Which operators carry a lower bound: 8 electrons in 6 orbitals of oxirane with its C2–H6 and C2–H7 bonds stretched to 2.30 Å

Oxirane (C₂H₄O, SMILES C1CO1, with its heavy atoms numbered from the left), with its C2–H6 and C2–H7 bonds stretched from 1.08 to 2.30 Å. We keep 8 electrons in 6 localized RHF/6-31G* orbitals, and freeze the other 16. Filled in the mean field: 1 = sp(O), 2 = p(O), 3 = σ(H6–C2–H7), 4 = sp(C2). Empty: 5 = σ*(H6–C2–H7), 6 = p(C2).

Let a_p and b_p remove an up and a down electron from orbital p, and E_pq = a_p†a_q + b_p†b_q. Then H = Σ h_pq E_pq + ½ Σ (pq|rs) (E_pq E_rs − δ_qr E_ps) is defined by these rounded integrals, with h_pq = h_qp and (pq|rs) = (qp|rs) = (rs|pq). Any others are set to zero. That can drop small repulsion integrals. With that and the rounding, this H is only a model of the active space. Energies are in millihartree.
h11 = −3929, h22 = −3509, h33 = −1984, h44 = −2677, h55 = −1977, h66 = −2481, h14 = 2, h15 = −33, h23 = 126, h26 = 213, h36 = 360, h45 = 349
(11|11) = 885, (11|22) = 689, (11|33) = 184, (11|44) = 242, (11|55) = 195, (11|66) = 308, (22|22) = 711, (22|33) = 205, (22|44) = 275, (22|55) = 213, (22|66) = 350, (33|33) = 328, (33|44) = 313, (33|55) = 341, (33|66) = 310, (44|44) = 509, (44|55) = 344, (44|66) = 450, (55|55) = 374, (55|66) = 326, (66|66) = 490
(12|12) = 99, (16|16) = 12, (26|26) = 48, (34|34) = 66, (35|35) = 142, (36|36) = 76, (45|45) = 90, (46|46) = 61, (56|56) = 67
(11|15) = 12, (11|23) = −7, (11|26) = −125, (11|36) = −52, (11|45) = −39, (22|15) = 9, (22|23) = −15, (22|26) = −110, (22|36) = −65, (22|45) = −48, (33|26) = 28, (33|36) = 16, (33|45) = 12, (44|23) = −20, (44|26) = 45, (44|36) = −86, (44|45) = −125, (55|26) = 28, (55|36) = 23, (66|23) = −25, (66|26) = 38, (66|36) = −97, (66|45) = −94
(12|16) = −33, (12|34) = −6, (16|46) = −6, (23|36) = 19, (23|45) = 16, (24|35) = 7, (24|46) = 13, (25|34) = 13, (25|35) = 19, (25|56) = 14, (26|36) = −10, (26|45) = −12, (34|35) = 74, (34|46) = −24, (34|56) = 62, (35|46) = 26, (35|56) = 83, (36|45) = 69, (46|56) = −14

E₀ is the lowest energy of this finite-basis H for 8 electrons with total spin 0. ⟨H⟩ is linear in the moments γ_pq = ⟨E_pq⟩ and Γ(pq|rs) = ⟨E_pq E_rs⟩ − δ_qr γ_ps, the spin-free one- and two-electron reduced density matrices (RDMs). As H is real, we can take the state to be real, with γ_pq = γ_qp and Γ(pq|rs) = Γ(rs|pq) = Γ(qp|sr). Minimizing ⟨H⟩ over all values of the moments that meet a chosen set of necessary conditions is a semidefinite program, and gives a lower bound (the variational 2-RDM method, or bootstrap).

Our operators are the excitations E_pq, the triplet excitations M_pq = √6 b_p†a_q, the singlet pairs S_pq = b_q a_p + b_p a_q, the triplet pairs T_pq = √6 a_q a_p, the hole pairs S† and T†, and c_p = √2 a_p and c†. The square roots only clear fractions. Averaging a state over all directions of its spin leaves γ and Γ unchanged, so we always do so, for trial states too. Then γ and Γ determine the averages of our operators' products. Normal ordering gives
⟨E_pq†E_rs⟩ = δ_pr γ_qs + Γ(qp|rs)
⟨S_pq†S_rs⟩ = Γ(pr|qs) + Γ(ps|qr)
⟨T_pq†T_rs⟩ = Γ(pr|qs) − Γ(ps|qr)
For holes, add 2δ_pq w_rs + 2δ_rs w_pq − δ_ps w_rq − δ_rq w_ps to each Γ(pq|rs), where w = δ − γ.

The N-representability conditions that we impose are:
- Sum rules, two for the number of electrons and one for the total spin: Σ γ_pp = 8, Σ_r Γ(pq|rr) = 7γ_pq and Σ_r Γ(pr|rq) = −2γ_pq.
- Box bounds: 0 ≤ γ_pp ≤ 2, 0 ≤ Γ(pp|qq) ≤ 4, and any other γ is within ±1 and Γ within ±2.
- ⟨A†A⟩ ≥ 0 for each single operator A above.
- The square O†O has ⟨O†O⟩ ≥ 0 for every real combination O of the operators in a chosen basis, so that their moment matrix ⟨A†B⟩ is positive semidefinite. It has a block for each type of operator, and the constant 1 counts as type E. Complete blocks give the P (S, T), Q (S†, T†) and G (E, M) conditions.

This H is small enough to diagonalize, so we do that first. To make a trial state, we take the main kets of the exact lowest state, and optimize and round their amplitudes. This trial state, which we don't normalize, gives an upper bound. In its kets, pq creates the singlet pair a_p†b_q† + a_q†b_p†, and pp creates a_p†b_p†.
ψ = 100|11 22 33 44⟩ − 57|11 22 44 55⟩ − 16|11 22 36 45⟩ − 11|11 22 33 66⟩ − 8|11 22 35 46⟩ + 8|11 22 36 44⟩ + 8|11 22 55 66⟩ + 8|11 23 44 55⟩ − 4|11 22 33 45⟩ − 4|11 22 33 55⟩ − 4|11 33 44 66⟩ − 2|11 22 44 66⟩ − 2|11 22 45 66⟩ − 2|11 23 44 66⟩ + 2|11 26 33 44⟩ + 2|11 44 55 66⟩ − |11 36 44 55⟩
Its energy is U ≈ −14595.256, and its correlation energy, counted from its first ket, is 132. The orbitals hold 2.00, 1.99, 1.47, 1.92, 0.53 and 0.09 electrons. By the gap we mean U minus the lower bound, and by a gain or loss a rise or fall of the lower bound. We also use E₀ to judge our progress and decide when to stop.

We start with all 157 operators in the basis. The bound is then −14598.91, and the gap is 3.65. Adding the T1 and T2 conditions as well, ⟨O†O + OO†⟩ ≥ 0 for every cubic O, would leave 0.463. The question is which of our operators the bound needs, if we let the gap grow to a limit of about 44.8. Choices are made before rounding, and ties or very near ties are broken arbitrarily. Gains, losses and computed bounds follow from the rounded gaps, so a very small gain or loss shows as zero. Moments, matrix entries, weights and other diagnostics are each rounded from unrounded values, so they can disagree in the last digits, or show as zero when small. Numbers are computed in floating point unless they are called proved. Proved bounds are rounded outwards, and the windows between them come from the printed numbers, as do percentages. By the minimizer we mean the optimal moments, taken near their analytic centre if they aren't unique.

Leaving aside the smallest blocks:
block | operators | gap without it | gap with no other block
E | 37 | 79.3 | 65.6
M | 36 | 4.38 | 854
S | 21 | 5.04 | 2205
S† | 21 | 15.67 | 1746
T | 15 | 3.65 | 8985
T† | 15 | 4.21 | 8738

The dual solution is a certificate: it writes ⟨H⟩ as the bound plus nonnegative terms, such as weighted squares. A term's slack is its value in ψ, so the slacks add up to the gap and show where the bound, or ψ, falls short. In a tight certificate, an operator's square can therefore have a large weight only if the operator nearly annihilates ψ. A certificate's split into squares isn't unique, so squares that we quote in different places can come from different splits.

These are some of the certificate's main squares:
weight | operator | slack
89 | E35 + 0.81 E56 + 0.65 E43 + 0.49 E53 + … | 0.56
88 | E45 + 0.67 E36 + 0.35 E55 + 0.31 E33 + … | 0.56
57 | S44† − 0.59 S45† − 0.2 S36† + 0.18 S55† + … | 0.38
42 | S66 − 0.65 S36 − 0.16 S45 + 0.15 S33 + … | 0.29
32 | M14 + 0.74 M22 + 0.71 M44 + 0.71 M33 + … | 0.04
27 | E36 + 0.31 E55 + 0.29 E14 − 0.44 + … | 0.13
17 | S33† + 0.52 S55† + 0.36 S45† + 0.29 S36† + … | 0.10
6.7 | M46 − 0.71 M12 − 0.38 M53 + 0.36 M35 + … | 0.21
To see why E35 and E53 go together, note that E35|11 22 44 55⟩ = E53|11 22 33 44⟩. These kets have amplitudes −57 and 100 in ψ, so they cancel in E35 + 0.57 E53. Its square averages to 0.014 in ψ, against 0.47 for E35 alone.
The sum E33 + E55 counts the electrons in σ(H6–C2–H7) and σ*(H6–C2–H7) together, and that number fluctuates much less than its parts: its variance is 0.027 in ψ, against 0.72 for E55 alone.
Note that S45†|11 22 36 45⟩ = −2 S36†|11 22 44 55⟩ and S45†|11 22 35 46⟩ = S36†|11 22 44 55⟩. In ψ, |11 22 36 45⟩, |11 22 35 46⟩ and |11 22 44 55⟩ have amplitudes −16, −8 and −57, so they cancel in S45† + 0.42 S36†. Its square averages to 0.010 in ψ, against 0.10 for S45† alone.

We first remove the whole of blocks T, c and c†, which leaves a gap of 3.65. We then try removing each operator in turn, and drop E11, E12, E15, E16, E21, E31, E41, E51, E61, M11, M12, M13, M14, M15, M21, M22, M23, M24, M31, M32, M33, M34, M41, M42, M44, M45, M51, M54, M55, M61, M65, M66, S11, S12, S13, S14, S15, S16, S23, S24, S25, T13†, T14†, T15†, T24†, T34† and T45†, which add little. That leaves a gap of 3.88. From here we remove one operator at a time. Removing an operator is like adding an infinite ε to its diagonal entry in the moment matrix. As ε grows, the bound falls at the rate Z, the operator's diagonal entry in the certificate's Gram matrix. But Z shrinks as other operators take over, at first over the range r = −Z/(dZ/dε). So Zr is a rough guide to the loss. It is usually too low, and far too low if the others can't take over fully. One extra solve gives Z and r for every operator, from the interior-point solver's Hessian on the central path at a barrier weight of gap/200. The first time, we try every removal by solving again. After that we try the four with the least Zr, five at random, and those that lost least when last tried. We take the one that loses least, and the tables show it with a random sample of the others that we tried.

Next we remove these, with the gap after each: M43 → 3.88; M36 → 3.89; M26 → 3.89; M62 → 3.89; M63 → 3.89; S35 → 3.91; M25 → 3.93; M16 → 3.95; M52 → 3.98; M56 → 4.01; S34 → 4.05; S46 → 4.05; S56 → 4.05; S26 → 4.09; T56† → 4.16; T35† → 4.18; T46† → 4.19; T16† → 4.29.

With 65 operators left, the gap is 4.29. We try 14 removals, and show 9.
operator | Z | r | Zr | loss
E32 | 0.65 | 0.43 | 0.28 | 0.38
S22 | 0.079 | 2.2 | 0.17 | 0.31
S45 | 1.3 | 0.21 | 0.27 | 0.46
S55 | 0.65 | 0.12 | 0.078 | 0.14
S12† | 224 | 0.00027 | 0.060 | 50.9
S13† | 40 | 0.0014 | 0.056 | 29.4
S66† | 1.4 | 2.6 | 3.6 | 53.3
T23† | 6.5 | 0.012 | 0.078 | 0.14
T25† | 1.4 | 0.021 | 0.029 | 36.3
We remove S55, which takes a singlet pair from σ*(H6–C2–H7).
The new minimizer has Γ(36|36) = −0.1099 (−0.03 in ψ; coefficient 76 in ⟨H⟩, counting every term with this moment), Γ(33|33) = 1.441, Γ(34|34) = 0.084, Γ(35|35) = −0.785, Γ(44|44) = 1.87, Γ(45|45) = −0.135, Γ(46|46) = −0.254, Γ(55|55) = 0.463, Γ(56|56) = 0.0491 and Γ(66|66) = 0.0487. For O = S66 + 0.6 S55 + 0.4 S33 + 0.16 S44,
⟨O†O⟩ = 2Γ(66|66) + 0.72Γ(55|55) + 0.32Γ(33|33) + 0.0512Γ(44|44) + 2.4Γ(56|56) + 1.6Γ(36|36) + 0.64Γ(46|46) + 0.96Γ(35|35) + 0.384Γ(45|45) + 0.256Γ(34|34) = 0.9876 (diagonal) − 1.0045 (cross terms) = −0.0169, against 0.027 in ψ.

With 64 operators left, the gap is 4.43. We try 14 removals, and show 6.
operator | Z | r | Zr | loss
E42 | 2.0 | 0.077 | 0.15 | 0.44
E43 | 85 | 0.12 | 10 | 11.56
E46 | 52 | 0.022 | 1.1 | 1.81
M35 | 0.78 | 0.17 | 0.13 | 0.36
S22 | 0.074 | 2.2 | 0.16 | 0.28
T23† | 5.6 | 0.016 | 0.090 | 0.12
We remove T23†, which puts a triplet pair into p(O) and σ(H6–C2–H7).
The new minimizer has γ36 = 0.107 (0.128 in ψ; coefficient 720 in ⟨H⟩) and γ33 = 1.503 (1.472 in ψ). For A = T26†, B = T23† and C = T36†,
⟨A†A⟩ = 6 − 3γ22 − 3γ66 + Γ(22|66) − Γ(26|62) = 0.033
⟨A†B⟩ = −3γ36 + Γ(22|36) − Γ(23|62) = 0.0061, ⟨B†B⟩ = 6 − 3γ22 − 3γ33 + Γ(22|33) − Γ(23|32) = 0.005
⟨A†C⟩ = −3γ23 + Γ(23|66) − Γ(26|63) = 0.207, ⟨B†C⟩ = 3γ26 + Γ(23|36) − Γ(26|33) = −0.008, ⟨C†C⟩ = 6 − 3γ33 − 3γ66 + Γ(33|66) − Γ(36|63) = 1.29
So O = A − 0.7B − 0.16C has ⟨O†O⟩ = −0.0081, against 0.0014 in ψ.

Next we remove these, with the gap after each: S22 → 4.84; M35 → 5.15; M64 → 5.34; M46 → 5.34; M53 → 5.34; S45 → 5.52.

With 57 operators left, the gap is 5.52. We try 11 removals, and show 8.
operator | Z | r | Zr | loss
E13 | 25 | 0.0028 | 0.070 | 23.98
E25 | 15 | 0.013 | 0.20 | 0.75
E36 | 85 | 0.54 | 46 | 56.4
E42 | 2.7 | 0.060 | 0.16 | 0.52
E56 | 64 | 0.22 | 14 | 122.1
T12† | 118 | 0.00054 | 0.064 | 36.3
T25† | 2.2 | 0.016 | 0.035 | 36.3
T36† | 1.6 | 0.85 | 1.4 | 0.65
We remove E42, which moves an electron from p(O) to sp(C2). That makes the constant matter more: its loss rises from 68.6 to 150.4.
The new minimizer has Γ(34|43) = −1.42 (−1.37 in ψ; coefficient 66 in ⟨H⟩) and Γ(24|43) = 0.042 (0.063 in ψ; coefficient 0 in ⟨H⟩). For A = E24, B = E43, C = E42 and D = E65,
⟨A†A⟩ = γ44 + Γ(24|42) = 0.008
⟨A†B⟩ = Γ(24|34) = 0.007, ⟨B†B⟩ = γ33 + Γ(34|43) = 0.084
⟨A†C⟩ = Γ(24|24) = 0.016, ⟨B†C⟩ = γ23 + Γ(24|43) = −0.028, ⟨C†C⟩ = γ22 + Γ(24|42) = 0.075
⟨A†D⟩ = Γ(24|56) = 0.010, ⟨B†D⟩ = Γ(34|65) = −0.173, ⟨C†D⟩ = Γ(24|65) = −0.022, ⟨D†D⟩ = γ55 + Γ(56|65) = 0.48
So O = A − 0.9B − 0.6C − 0.4D has ⟨O†O⟩ = −0.025, against 0.019 in ψ.

Next we remove these, with the gap after each: E25 → 6.59; E62 → 7.19.

With 54 operators left, the gap is 7.19. We try 12 removals, and show 6.
operator | Z | r | Zr | loss
E32 | 1.5 | 0.70 | 1.1 | 2.27
E34 | 5.1 | 0.45 | 2.3 | 4.32
E66 | 225 | 0.015 | 3.4 | 123.9
S33 | 0.21 | 1.8 | 0.38 | 0.54
S13† | 34 | 0.0024 | 0.082 | 31.8
S15† | 46 | 0.0048 | 0.22 | 63.5
We remove S33, which takes a singlet pair from σ(H6–C2–H7).
The new minimizer has Γ(36|36) = −0.15 (−0.03 in ψ; coefficient 76 in ⟨H⟩) and Γ(36|66) = 0.021 (0.005 in ψ; coefficient −194 in ⟨H⟩). For A = S66, B = S36, C = S33 and D = S44,
⟨A†A⟩ = 2Γ(66|66) = 0.085
⟨A†B⟩ = 2Γ(36|66) = 0.042, ⟨B†B⟩ = Γ(33|66) + Γ(36|63) = 0.13
⟨A†C⟩ = 2Γ(36|36) = −0.31, ⟨B†C⟩ = 2Γ(33|36) = 0.18, ⟨C†C⟩ = 2Γ(33|33) = 2.82
⟨A†D⟩ = 2Γ(46|46) = −0.50, ⟨B†D⟩ = 2Γ(34|64) = 0.05, ⟨C†D⟩ = 2Γ(34|34) = 0.15, ⟨D†D⟩ = 2Γ(44|44) = 3.75
So O = A − 0.4B + 0.1C + 0.1D has ⟨O†O⟩ = −0.040, against 0.021 in ψ.

With 53 operators left, the gap is 7.73. We try 12 removals, and show 6.
operator | Z | r | Zr | loss
E22 | 182 | 0.0067 | 1.2 | 44.8
E34 | 4.2 | 0.51 | 2.1 | 4.13
S36 | 1.2 | 0.093 | 0.11 | 0.15
S46† | 28 | 0.024 | 0.67 | 3.95
T25† | 3.5 | 0.016 | 0.056 | 36.3
T36† | 1.3 | 0.81 | 1.1 | 0.44
We remove S36, which takes a singlet pair from σ(H6–C2–H7) and p(C2).
The new minimizer has Γ(36|66) = 0.028 (0.005 in ψ; coefficient −194 in ⟨H⟩), Γ(46|46) = −0.252 (−0.21 in ψ; coefficient 61 in ⟨H⟩), Γ(33|66) = 0.08, Γ(34|64) = 0.02, Γ(36|63) = 0.06, Γ(44|44) = 1.88 and Γ(66|66) = 0.034. For O = S66 − 0.4 S36 + 0.14 S44,
⟨O†O⟩ = 2Γ(66|66) + 0.16[Γ(33|66) + Γ(36|63)] + 0.0392Γ(44|44) − 1.6Γ(36|66) + 0.56Γ(46|46) − 0.224Γ(34|64) = 0.068 + 0.022 + 0.074 − 0.045 − 0.141 − 0.004 = −0.026, against 0.024 in ψ.

Next we remove these, with the gap after each: S44 → 7.91; S66 → 7.91.

With 50 operators left, the gap is 7.91. We try 13 removals, and show 9.
operator | Z | r | Zr | loss
E13 | 21 | 0.0037 | 0.078 | 24.0
E34 | 4.0 | 0.55 | 2.2 | 4.03
E46 | 87 | 0.13 | 11 | 5.76
E52 | 0.74 | 1.3 | 1.0 | 1.89
E63 | 13 | 2.4 | 31 | 58.8
S36† | 3.9 | 0.50 | 2.0 | 4.09
S56† | 3.9 | 0.93 | 3.6 | 10.65
T25† | 4.3 | 0.013 | 0.056 | 36.3
T26† | 38 | 0.042 | 1.6 | 0.28
We remove T26†, which puts a triplet pair into p(O) and p(C2).
The new minimizer has γ66 = 0.109 (0.093 in ψ). For A = T26† and B = T36†,
⟨A†A⟩ = 6 − 3γ22 − 3γ66 + Γ(22|66) − Γ(26|62) = 0.014
⟨A†B⟩ = −3γ23 + Γ(23|66) − Γ(26|63) = 0.212, ⟨B†B⟩ = 6 − 3γ33 − 3γ66 + Γ(33|66) − Γ(36|63) = 1.20
So O = A − 0.2B has ⟨O†O⟩ = −0.023, against 0.0073 in ψ.

Next we remove T36†, which leaves a gap of 8.19.

With 48 operators left, the gap is 8.19. We try 13 removals, and show 8.
operator | Z | r | Zr | loss
E32 | 1.9 | 0.52 | 1.0 | 2.31
E52 | 0.89 | 1.4 | 1.2 | 2.62
S11† | 97 | 0.0054 | 0.52 | 389
S13† | 37 | 0.0026 | 0.10 | 35.1
S34† | 33 | 0.12 | 4.0 | 10.89
S46† | 23 | 0.049 | 1.1 | 3.93
T12† | 108 | 0.0010 | 0.11 | 36.3
T25† | 1.4 | 0.042 | 0.059 | 36.3
We remove E32, which moves an electron from p(O) to σ(H6–C2–H7).
The new minimizer has Γ(23|45) = −0.12 (0.00 in ψ; coefficient 32 in ⟨H⟩) and γ55 = 0.512 (0.531 in ψ). For A = E45, B = E32, C = E63 and D = E44,
⟨A†A⟩ = γ55 + Γ(45|54) = 0.0959
⟨A†B⟩ = Γ(23|45) = −0.119, ⟨B†B⟩ = γ22 + Γ(23|32) = 0.54
⟨A†C⟩ = Γ(36|45) = −0.340, ⟨B†C⟩ = Γ(23|63) = 0.039, ⟨C†C⟩ = γ33 + Γ(36|63) = 1.53
⟨A†D⟩ = γ45 + Γ(44|45) = −0.167, ⟨B†D⟩ = Γ(23|44) = −0.17, ⟨C†D⟩ = Γ(36|44) = 0.20, ⟨D†D⟩ = γ44 + Γ(44|44) = 3.81
So O = A + 0.2B + 0.2C + 0.04D has ⟨O†O⟩ = −0.0086, against 0.027 in ψ.

With 47 operators left, the gap is 10.50. We try 13 removals, and show 7.
operator | Z | r | Zr | loss
E34 | 5.7 | 0.51 | 2.9 | 5.08
E52 | 0.94 | 0.93 | 0.87 | 2.31
S13† | 34 | 0.0043 | 0.15 | 40.0
S16† | 40 | 0.0055 | 0.22 | 66.2
S46† | 22 | 0.031 | 0.68 | 3.64
T12† | 114 | 0.0013 | 0.15 | 36.3
T25† | 1.0 | 0.076 | 0.076 | 36.3
We remove E52, which moves an electron from p(O) to σ*(H6–C2–H7). That makes S55† matter more: its loss rises from 43.3 to 159.6.
The new minimizer has Γ(25|46) = −0.22 (0.00 in ψ; coefficient 0 in ⟨H⟩), Γ(46|64) = −0.087 (−0.067 in ψ; coefficient 61 in ⟨H⟩), γ22 = 1.96, γ44 = 1.92, γ66 = 0.128, Γ(25|52) = −0.49, Γ(25|64) = 0.00 and Γ(46|46) = −0.259. For O = E46 + 0.14 E64 + 0.1 E52,
⟨O†O⟩ = [γ66 + Γ(46|64)] + 0.0196[γ44 + Γ(46|64)] + 0.01[γ22 + Γ(25|52)] + 0.28Γ(46|46) + 0.2Γ(25|46) + 0.028Γ(25|64) = 0.041 + 0.036 + 0.015 − 0.073 − 0.044 + 0.000 = −0.025, against 0.017 in ψ.

With 46 operators left, the gap is 12.81. We try 12 removals, and show 5.
operator | Z | r | Zr | loss
E13 | 20 | 0.0061 | 0.12 | 24.0
S15† | 43 | 0.0075 | 0.32 | 64.4
S25† | 38 | 0.0090 | 0.34 | 30.8
S46† | 26 | 0.033 | 0.86 | 3.30
T25† | 1.0 | 0.10 | 0.10 | 36.3
We remove S46†, which puts a singlet pair into sp(C2) and p(C2).
The new minimizer has Γ(16|64) = 0.12 (0.00 in ψ; coefficient −12 in ⟨H⟩) and γ66 = 0.13 (0.09 in ψ). For A = S16† and B = S46†,
⟨A†A⟩ = 2 − γ11 − γ66 + Γ(11|66) + Γ(16|61) = 0.00
⟨A†B⟩ = −γ14 + Γ(14|66) + Γ(16|64) = 0.13, ⟨B†B⟩ = 2 − γ44 − γ66 + Γ(44|66) + Γ(46|64) = 0
So O = A − B has ⟨O†O⟩ = −0.26, against 0.004 in ψ.

With 45 operators left, the gap is 16.11. We try 12 removals, and show 5.
operator | Z | r | Zr | loss
E13 | 14 | 0.010 | 0.14 | 24.0
E34 | 7.0 | 0.46 | 3.2 | 5.39
E45 | 77 | 0.16 | 12 | 268.5
S16† | 40 | 0.0063 | 0.25 | 127.8
S36† | 7.0 | 0.36 | 2.5 | 3.72
We remove S36†, which puts a singlet pair into σ(H6–C2–H7) and p(C2). That makes E33 matter more: its loss rises from 320 to 465.
The new minimizer has Γ(44|55) = 0.89 (0.99 in ψ). For A = S45† and B = S36†,
⟨A†A⟩ = 2 − γ44 − γ55 + Γ(44|55) + Γ(45|54) = 0.006
⟨A†B⟩ = Γ(34|65) + Γ(35|64) = −0.20, ⟨B†B⟩ = 2 − γ33 − γ66 + Γ(33|66) + Γ(36|63) = 0.61
So O = A + 0.3B has ⟨O†O⟩ = −0.059, against 0.016 in ψ.

With 44 operators left, the gap is 19.83. We try 11 removals, and show 5.
operator | Z | r | Zr | loss
E63 | 15 | 2.8 | 42 | 107.9
E64 | 2.8 | 1.9 | 5.3 | 8.98
S11† | 81 | 0.0044 | 0.36 | 388
S34† | 21 | 0.34 | 7.1 | 12.6
T25† | 1.4 | 0.10 | 0.14 | 36.3
We remove E64, which moves an electron from sp(C2) to p(C2). That makes S66† matter more: its loss rises from 152.0 to 251.9.
The new minimizer has Γ(46|46) = −0.46 (−0.21 in ψ; coefficient 61 in ⟨H⟩), Γ(46|64) = −0.13 (−0.07 in ψ; coefficient 61 in ⟨H⟩), γ44 = 1.87 and γ66 = 0.15. For O = E46 + 0.3 E64,
⟨O†O⟩ = [γ66 + Γ(46|64)] + 0.09[γ44 + Γ(46|64)] + 0.6Γ(46|46) = 0.020 + 0.157 − 0.276 = −0.099, against 0.064 in ψ.

Every removal that we try now would take the gap past our limit, so we stop. A check of all the removals shows that the cheapest, of S56†, would raise it to 45.0. We end with these 43 operators, for which the bound is −14624.07 and the gap is 28.81:
Block E: all but E11, E12, E15, E16, E21, E25, E31, E32, E41, E42, E51, E52, E61, E62 and E64
Block S†: all but S36† and S46†
Block T†: T12†, T25†

Losses don't add. Two operators that can stand in for each other lose more together than the sum, and two that need each other lose less. We try a random 40 of the 620 pairs that share an orbital or a block. These are the three that lose most relative to the sum, the two that lose least, and three more at random:
A | B | without A | without B | without both
E22 | S23† | 64.0 | 144.4 | 258.3
E26 | S26† | 702 | 235.5 | 1715
E33 | E45 | 523 | 266.2 | 711
E44 | E45 | 577 | 266.2 | 813
E45 | S45† | 266.2 | 87.3 | 463
S14† | S55† | 52.8 | 155.3 | 208.0
S24† | T25† | 102.4 | 36.2 | 138.8
S25† | T25† | 34.0 | 36.2 | 44.2

The sum-of-squares certificate for the conditions that we chose, rounded to rational numbers and verified in exact arithmetic, proves E₀ ≥ −14624.07. These are some of its main squares:
weight | operator | slack
301 | E55 + 0.99 E33 + 0.86 E44 − 5.06 + … | 1.6
110 | E46 − 0.27 E43 + 0.24 E35 − 0.22 E34 + … | 3.9
94 | E35 + 0.8 E43 + 0.74 E56 + 0.5 E53 + … | 1.6
85 | E45 − 0.64 E66 + 0.63 E36 + 1.59 + … | 1.9
59 | S44† − 0.4 S45† + 0.26 S66† + 0.17 S55† + … | 5.5
51 | E36 − 0.91 E22 − 0.72 E66 + 3.08 + … | 2.1
The sum E33 + E55 counts the electrons in σ(H6–C2–H7) and σ*(H6–C2–H7) together, and that number fluctuates much less than its parts: its variance is 0.027 in ψ, against 0.71 for E33 alone.

With the trial state, we have proved −14624.07 ≤ E₀ ≤ −14595.25, a window of 28.82, or 22% of ψ's correlation energy. Our earlier diagonalization gave E₀ ≈ −14595.70, so the lower bound is off by 28.37 and the upper by 0.45.